Sharing out the kinetic energy in H₁₀⁹⁺ as a pentagon with spokes

Nuclei 1–5 (charge 1) are at height z = 0, 0.51 from the z axis, at azimuths 0°, 72°, …, 288°; nuclei 6–10 (charge 1) are at height z = 0, 1.23 from the z axis, at azimuths 0°, 72°, …, 288°. They are held fixed. An electron in ℝ³, at distances r₁, …, r₁₀ from them, has H = −½Δ − 1/r₁ − … − 1/r₁₀ in atomic units. How well do fragments of fewer than 10 nuclei bound its ground energy E from below?

Bounds are rounded outwards (lower ones down, upper ones up). Gaps, and the percentages of them closed, come from the printed bounds.

The point group D₅h makes the sites within {1–5} and {6–10} equivalent. The distances are
site | to 1–5 | to 6–10
1 | 0.5995 (×2), 0.970 (×2) | 0.72, 1.18 (×2), 1.67 (×2)
6 | 0.72, 1.18 (×2), 1.67 (×2) | 1.45 (×2), 2.34 (×2)

If H is an average of Hamiltonians with charges on fewer sites, E is at least the average of their ground energies, since H's ground state is a trial state for each of these fragments. If each fragment's weight is shared among its images under D₅h, it's enough to match the total charges 5 on {1–5} and 5 on {6–10}. Single atoms do best with charge 10 each and the weights 1/2 and 1/2, which gives E ≥ −50. For more sites, a search with linear programs picks weights, and charges in steps of 0.5. Beyond pairs it skips some sets of sites, favouring the most spread out. Pairs are certified in spheroidal coordinates, larger fragments by Birman–Schwinger.

With nearest-neighbour pairs:
−½Δ − 5/r₁ − 5/r₆ (sites 0.72 apart) ≥ −20.89, weight 1
Its images average to H, so E ≥ −20.89.

With all pairs:
−½Δ − 5/r₁ − 5/r₈ (sites 1.67 apart) ≥ −15.55, weight 1
Its images average to H, so E ≥ −15.55.

With triples:
−½Δ − 3.5/r₁ − 3/r₃ − 3.5/r₉ (sites 0.970, 1.67, 1.18 apart) ≥ −12.14, weight 10/19
−½Δ − 3/r₁ − 3/r₈ − 3/r₉ (sites 1.67, 1.67, 1.45 apart) ≥ −8.90, weight 3/19
−½Δ − 3.5/r₁ − 3.5/r₈ − 3.5/r₉ ≥ −11.10, weight 6/19
The charges add up: (10/19)(6.5) + (3/19)(3) + (6/19)(3.5) = 5 on {1–5}; (10/19)(3.5) + (3/19)(6) + (6/19)(7) = 5 on {6–10}. So E ≥ −(10/19)(12.14) − (3/19)(8.90) − (6/19)(11.10) ≥ −11.30.

With quadruples:
−½Δ − 2.5/r₁ − 2.5/r₃ − 2.5/r₉ − 2.5/r₁₀ (sites 0.970, 1.67, 1.18, 1.18, 1.67, 1.45 apart) ≥ −10.27, weight 1
Its images average to H, so E ≥ −10.27.

All 10 nuclei together, with 18 Sturmian shells each, give −9.7714 ≤ E ≤ −9.7695 in 3.9 s. Gaps are measured from −9.7695.
fragments | site sets tried | lower | gap/(−E) | previous gap closed | added time
atoms | 2 | −50 | 412% | – | –
nearest-neighbour pairs | 2 | −20.89 | 114% | 72% | 0.1 s
all pairs | 7 | −15.55 | 59% | 48% | 0.3 s
triples | 8 | −11.30 | 16% | 74% | 12 s
quadruples | 7 | −10.27 | 5.1% | 67% | 18 s

By weight, the chosen pairs are 1.67 apart, against 1.31 over all 45 pairs. Searching again without one pair and its equivalents takes −15.55 to −16.49 for {1,8}. The pair bound lets each fragment choose its own state, with these uncertified moments:
state | ⟨−½Δ⟩ | ⟨1/r⟩ at 1–5 | ⟨1/r⟩ at 6–10
{1,8}, charges 5, 5 | 12.2 | 2.78 | 2.78
all 10 | 2.4 | 1.60 | 0.833
On average they pay 12.2 of kinetic energy for 27.8 of attraction, where the real state pays 2.4 for 12.2.

The nuclei repel by at least 40.51, so the −20.89 from nearest-neighbour pairs, unlike the atoms' bound, puts this geometry above −0.5, the energy of hydrogen and 9 distant bare nuclei.